Exactly solvable pieces for the spin-3/2 Heisenberg model on a six-coordinated tetragonal net, J = (1/2, 1)

Spins 3/2 sit on an infinite six-coordinated tetragonal net. Its 3D cell has four sites (A1 to A4), and A2(0,1,1) is A2 shifted by (0,1,1) cells. Each cell's twelve bonds form two symmetry classes:
class 1, J₁ = 1/2: A1–A2, A1–A2(0,1,1), A1–A3, A1–A3(1,0,0), A2–A4, A2–A4(1,0,−1), A3–A4, A3–A4(0,1,0) (making a connected net)
class 2, J₂ = 1: A1–A1(0,0,1), A2–A2(0,0,1), A3–A3(0,0,1), A4–A4(0,0,1) (making chains)
H = Σ J Sᵢ·Sⱼ counts each bond once, with ħ = 1. Bound the ground-state energy per site, e.

Decimal bounds are rounded outwards (lower ones down, upper ones up). Gaps and percentages come from the printed numbers.

Let cₖ be the mean of ⟨S·S⟩ over class k. The classes have 2 and 1 bonds per site, so e = c₁ + c₂. An operator inequality on a small piece, averaged over its symmetry copies, constrains c₁ and c₂ in any state. Minimizing e under such constraints gives a lower bound. A piece's sites are numbered as listed, and a sum of spins shares its letter with its quantum number.

Single bonds allow −15/4 ≤ c₁, c₂ ≤ 9/4, so e ≥ −15/2, with the optimum c = (−15/4, −15/4).

Stars.
(a) On the four-arm star {A1, A2, A3, A1(0,0,1), A1(0,0,−1)}, K = S₂+S₃+S₄+S₅ and T = S₁+K give S₁·K = (1/2)T(T+1) − (1/2)K(K+1) − 15/8, with minimum −21/2 at (K, T) = (6, 9/2) (next −9 at (5, 7/2), then −15/2 at (4, 5/2)). Its bonds 1–2, 1–3 (class 1) and 1–4, 1–5 (class 2) give 2c₁ + 2c₂ ≥ −21/2, which the last optimum's −15 violates.
By (a), e = (1/2)(2c₁ + 2c₂) ≥ −21/4, now at c = (−9/4, −3).

Complete multipartite pieces.
(b) On the square {A1, A2(0,1,0), A1(0,0,−1), A2(0,1,1)} (opposite corners first), K = S₁+S₂, L = S₃+S₄ and T = K+L give K·L = (1/2)T(T+1) − (1/2)L(L+1) − (1/2)K(K+1), with minimum −12 at (K, L, T) = (3, 3, 0) (next −11 at (3, 3, 1)). Its bonds 1–4, 2–3 (class 1) and 1–3, 2–4 (class 2) give 2c₁ + 2c₂ ≥ −12, which the last optimum's −21/2 satisfies.
They gain nothing, as c = (−9/4, −3) still satisfies both inequalities kept for these pieces. The other is 4c₁ ≥ −12, from equal weights on the square {A1, A4, A2, A3} (opposite corners first).

Trial states give upper bounds.
Point the spins in a plane, with A1 at 0°, A2 at 135°, A3 at 140°, A4 at 0°, and turn them by 80°, 275° and 170° per cell along the three axes. Then c₁ = (9/8)cos 135° + (9/8)cos 140° and c₂ = (9/4)cos 170°, so e ≤ −3.8731.
Put A3 down and A1, A2 and A4 up, reversing with each step along the third axis. Then 6 of 8 and 4 of 4 bonds are antiparallel, so c = (−9/8, −9/4) and e ≤ −27/8 = −3.375.
On each antiparallel bond, with i up and j down, now apply exp(−2iθ SˣᵢSʸⱼ), and write s = sin θ, u = cos θ. These gates commute, and a partner of spin S shortens a site's mean spin by u^(2S). Summing 2S over a site's partners gives m = 15 (A1, A4), 12 (A2) and 18 (A3). With g = uᵐ⁻¹, a gated bond's ⟨S·S⟩ is multiplied by gᵢgⱼ + s(gᵢ + gⱼ), and any other's by u^(2S) for each partner that its ends don't share:
  c₁ = −(9/16)u²⁵ + (9/16)u²⁷ − (9/8)u³¹ − (9/16)su¹¹ − (27/16)su¹⁴ − (9/8)su¹⁷
  c₂ = −(9/16)u²² − (9/8)u²⁸ − (9/16)u³⁴ − (9/8)su¹¹ − (9/4)su¹⁴ − (9/8)su¹⁷
At s = 0.08, c ≈ (−1.27948, −2.40095) and e ≤ −3.6804.

Each row keeps the pieces above it, except in the last column. Gaps run from the exact fractions above to the −3.8731 of the coplanar state, relative to its magnitude.
pieces added | inequalities kept for these pieces (the strongest for each left side) | e ≥ | gap | e ≥ from these and single bonds
single bonds | 4 | −7.5000 | 94% | −7.5000
stars | 6 | −5.2500 | 36% | −5.2500
complete multipartite pieces | 2 | −5.2500 | 36% | −6.0000
The last column also rests on:
  for complete multipartite pieces, e = (1/2)(2c₁ + 2c₂) ≥ −6
Of the inequalities kept in all rows together, five aren't printed above, as no bound in the table needs them.

So −5.2500 ≤ e ≤ −3.8731. With e ≤ −3.8731, single bonds and the lettered inequalities force c₁ ≤ −0.123; c₂ ≤ −0.123.

Varying J₁ alone also uses:
  2c₂ ≥ −6, from equal weights on the two-arm star {A1, A1(0,0,1), A1(0,0,−1)}
  4c₁ ≥ −21/2, from equal weights on the four-arm star {A1, A2, A3, A3(1,0,0), A2(0,1,1)}
  4c₁ + 2c₂ ≥ −15, from equal weights on the six-arm star {A1, A2, A3, A1(0,0,1), A1(0,0,−1), A3(1,0,0), A2(0,1,1)}
The bound is then a broken line:
J₁ | optimal c | e ≥
0 to 1 | (−9/4, −3) | −3 − (9/2)J₁
1 to 2 | (−21/8, −9/4) | −9/4 − (21/4)J₁